Glauber dynamics of a lattice gas on the breathing kagome lattice

Every site of the breathing kagome lattice (each site has 2 up-triangle bonds and 2 down-triangle bonds) has a particle (●) or none (○). A configuration's weight has a factor 3 per up-triangle bond with both ends occupied, 1/3 per down-triangle bond with both ends occupied and 3/2 per particle. At rate 1 each site is redrawn given the rest. Bound the generator's least nonzero decay rate Δ, for all large periodic systems whose sides are multiples of 6 cells.

All bounds and ranges are rounded outwards (lower limits down, upper ones up). The percentage width comes from the printed bounds.

Dobrushin's bound. A one-site difference between two coupled copies heals at rate 1. It spreads to a neighbour no faster than its influence, the total variation by which it changes that neighbour's law. So Δ ≥ 1 − Σ influence. Throughout, outside neighbours are treated as independent, even if shared or adjacent, which only adds cases. A site's law, as one neighbour (the partner) changes, with one row for each value of its odds:
other neighbours | odds ●:○ without the partner | P(●) if the partner is ●, ○ | influence
up-triangle bond:
up-triangle ●, down-triangle ●● | 1:2 | 3/5, 1/3 | 4/15
up-triangle ●, down-triangle ●○ | 3:2 | 9/11, 3/5 | 12/55
up-triangle ●, down-triangle ○○ | 9:2 | 27/29, 9/11 | 36/319
up-triangle ○, down-triangle ●● | 1:6 | 1/3, 1/7 | 4/21
down-triangle bond:
up-triangle ●●, down-triangle ● | 9:2 | 3/5, 9/11 | 12/55
up-triangle ●●, down-triangle ○ | 27:2 | 9/11, 27/29 | 36/319
up-triangle ●○, down-triangle ● | 3:2 | 1/3, 3/5 | 4/15
up-triangle ○○, down-triangle ● | 1:2 | 1/7, 1/3 | 4/21
Here 1 − (2·4/15 + 2·4/15) is −1/15, so it fails.

Pairs. Minus the generator is a sum H of projectors hₓ = 1 − (conditional average over site x), which commute unless adjacent, so H² ≥ H + Σ{h,h′} over bonds. Also {h,h′} ≥ −c(h + h′), with c the two sites' maximal correlation given the rest. The largest distinct values:
bond | their odds without each other | joint weights | c²
up-triangle | 1:2, 1:2 | [[3,2], [2,4]] | 8²/(5·6·5·6) = 16/225
down-triangle | 3:2, 3:2 | [[3,6], [6,4]] | 24²/(9·10·9·10) = 16/225
So the largest c on each bond equals the largest influence, and this gains nothing on Dobrushin.

The coefficient of h may depend on the other sites, which h leaves alone. An exact check shows {h,h′} + ah + a′h′ ≥ 0 with these a, listed by the site's odds without its partner, for partner ●, ○:
down-triangle bond: 9:2 → 0.199, 0.283; 27:2 → 0.095, 0.326; 3:2 → 0.233, 0.295; 1:2 → 0.241, 0.18
up-triangle bond: 1:2 → 0.271, 0.264; 3:2 → 0.281, 0.175; 9:2 → 0.144, 0.094; 1:6 → 0.21, 0.23
Over its bonds, a site's a add up, for example, to 2·0.199 + 2·0.271 = 0.94 amid up-triangle ●●, down-triangle ●●; 0.283 + 0.095 + 2·0.281 = 0.94 amid up-triangle ●●, down-triangle ●○; 2·0.233 + 0.264 + 0.21 = 0.94 amid up-triangle ●○, down-triangle ●●; 0.199 + 0.295 + 0.271 + 0.175 = 0.94 amid up-triangle ●○, down-triangle ●○; 2·0.283 + 0.281 + 0.094 = 0.941 amid up-triangle ●○, down-triangle ○○; 2·0.241 + 2·0.23 = 0.942 amid up-triangle ○○, down-triangle ●●; 0.233 + 0.18 + 2·0.264 = 0.941 amid up-triangle ○○, down-triangle ●○; 2·0.295 + 2·0.175 = 0.94 amid up-triangle ○○, down-triangle ○○. The largest possible sum is 0.942, so Δ ≥ 0.058.

Clusters. A semidefinite program shares the products in H² among the bonds and the connected sets of k sites, so that each set's Σb{h,h′} + Σah is ≥ 0 for every boundary. Then Δ ≥ 1 − Σa, summed over the sets that contain a site.
k | shapes | boundary cases | Δ ≥ (each a constant) | Δ ≥ (each a depends on the neighbours) | unknowns in the latter | seconds
2 | 2 | 20 | fails (≈ −0.067) | 0.0610 | 16 | 0.03
3 | 3 | 88 | 0.262 | 0.301 | 67 | 0.1
4 | 4 | 272 | 0.272 | 0.305 | 136 | 2
Without the positive products of non-neighbours, k = 4 gives 0.302.

Upper bound. Δ ≤ ⟨H²⟩/⟨H⟩ for any test function. Take Σεₓuₓ, with u = 1, 0 on ●, ○ and ε having phases in multiples of π/3 whose differences have mean cosine 1 on up-triangle bonds and −1/2 on down-triangle bonds (averaging over the pattern's symmetric images gives every such bond that mean). With dₓ = hₓuₓ, the ratio is 1 + 2Σ_bonds Re(ε*ε′)⟨dd′⟩/Σ_sites |ε|²⟨d²⟩. Each average lies between its extremes over all boundary conditions of a surrounding patch:
patch | ⟨d²⟩ | ⟨dd′⟩ up-triangle | ⟨dd′⟩ down-triangle | Δ ≤
7 sites (0.02 s) | 0.141 to 0.199 | −0.047 to −0.027 | 0.0259 to 0.0439 | 0.599
10 sites (0.02 s) | 0.154 to 0.195 | −0.0454 to −0.0309 | 0.0272 to 0.0432 | 0.544
14 sites (0.04 s) | 0.17 to 0.193 | −0.0447 to −0.0349 | 0.0307 to 0.0421 | 0.480
20 sites (0.5 s) | 0.177 to 0.192 | −0.044 to −0.0391 | 0.0352 to 0.0409 | 0.410
Per cell, the last is 1 + (−6·0.0391 − 3·0.0352)/(3·0.192). So 0.305 ≤ Δ ≤ 0.410, a width of 26% of the upper bound.